Two bosons and an impurity in a one-dimensional trap

Two identical bosons A of mass 2 and an atom B of mass 1 move on a continuous line, each in a harmonic trap with ħ = ω = 1. Pairs repel by gδ(x − x′), with g(AA) = 2 and g(AB) = 5. E is the second level of odd parity of the internal motion, without the centre of mass's ½.

Bounds are rounded outwards (lower ones down, upper ones up). Gaps come from the printed numbers.

In mass-scaled coordinates this is a plane oscillator, where a pair of reduced mass μ makes a δ line of strength γ = g√μ: 2√1 = 2.0000 for AA and 5√(2/3) = 4.0825 for AB. Each ordering fills a wedge of angle φ, with cos²φ = 1 × (2/3)/2² = 1/6 (65.905°) for AAB and cos²φ = (2/3) × (2/3)/1² = 4/9 (48.190°) for ABA. Free levels are 2, 4, 4, 6, 6, 6, 8, 8, …, and hard cores on all three pairs give 3 + 180°/65.905° in AAB, so 4 ≤ E ≤ 5.732.

In the free states with (3, 0) and (1, 2) quanta along and across AA, √π V = 2.0000 × [[1, 0], [0, 1/2]] + 2 × 4.0825 × [[0.1782, −0.1403], [−0.1403, 77/144]] ≈ [[3.455, −1.146], [−1.146, 5.366]], with eigenvalues 2.918 and 5.903, so first order estimates 4 + 2.918/√π = 5.646.

Weinstein weakens each line by letting it act on only n Hermite modes. With G their free resolvent, each negative eigenvalue of 1/γ + G(ε) is a level lifted above ε. Take ε = 4.21 and the mode x exp(−x²/2), which leaves 2.71 for the motion across. On one line G = Γ(−1.105)/2Γ(−0.605) = −1.2447. Between lines whose directions differ by θ, √π G = Σⱼ C(2j, j) 4⁻ʲ cos²ʲ⁻¹θ (cos²θ − 2j sin²θ)/(2j + 2 − ε):
AA and AB, θ = 65.905°: √(1/6) × [−1/2.21 + (3/4)/0.21 − (19/96)/1.79 − (145/3456)/3.79 − 0.00823/5.79 + …], so the whole series gives G = 0.6900
AB and the other AB, θ = 180° − 48.190°: −√(4/9) × [−1/2.21 + (1/3)/0.21 − (8/27)/1.79 − (130/729)/3.79 − (70/729)/5.79 + …], so G = −0.3367.
On AA and the normalized sum of the AB modes (whose coupling to AA gains √2), 1/γ + G = [[0.5000 − 1.2447, 0.9758], [0.9758, 0.2449 − 1.2447 − 0.3367]], with eigenvalues −2.06 and −0.021. Of three free levels under 4.21, one can stay, so E ≥ 4.21. At 4.26, [[−0.476, 0.754], [0.754, −0.955]] lifts one of three, too few.

Rayleigh–Ritz with polynomials in each wedge's polar coordinates gives upper bounds. Gaps are relative to the shift from 4, about 0.886.
n | trial functions | lower | upper | gap | time
1 | hard cores | 4.21 | 5.74 | 173% | 40 ms
2 | hard cores | 4.86 | 5.74 | 99% | 40 ms
4 | 40 | 4.8853 | 4.8864 | 0.12% | 50 ms
8 | 84 | 4.88623 | 4.88636 | 0.015% | 70 ms
16 | 180 | 4.886333 | 4.886353 | 0.0023% | 0.14 s
32 | 288 | 4.8863490 | 4.8863521 | 0.00035% | 0.31 s
So 4.8863490 ≤ E ≤ 4.8863521. Eight modes give 4.225 without AA (whose trial ⟨V⟩ is 0.361) and 4.437 without AB (whose trial ⟨V⟩ is 0.112).

The same methods enclose the other low levels of this symmetry.
level | free | bounds (lower at n = 8) | all cores hard
lowest | 2 | [2.977167, 2.977204] | 1 + 180°/65.905° ≈ 3.731 in AAB
third | 4 | [5.466708, 5.466712] | 1 + 360°/65.905° ≈ 6.462 in AAB
fourth | 6 | [6.82004, 6.82032] | 5 + 180°/65.905° ≈ 7.731 in AAB
fifth | 6 | [7.395938, 7.395957] | 3 + 360°/65.905° ≈ 8.462 in AAB
sixth | 6 | [7.527802, 7.527804] | 1 + 360°/48.190° ≈ 8.470 in ABA

Scaling all couplings:
g(AA), g(AB) | lower at n = 16 | upper
0.2, 0.5 | 4.1517121 | 4.1517123
1, 2.5 | 4.5767311 | 4.5767369
4, 10 | 5.200587 | 5.200625
20, 50 | 5.607972 | 5.608032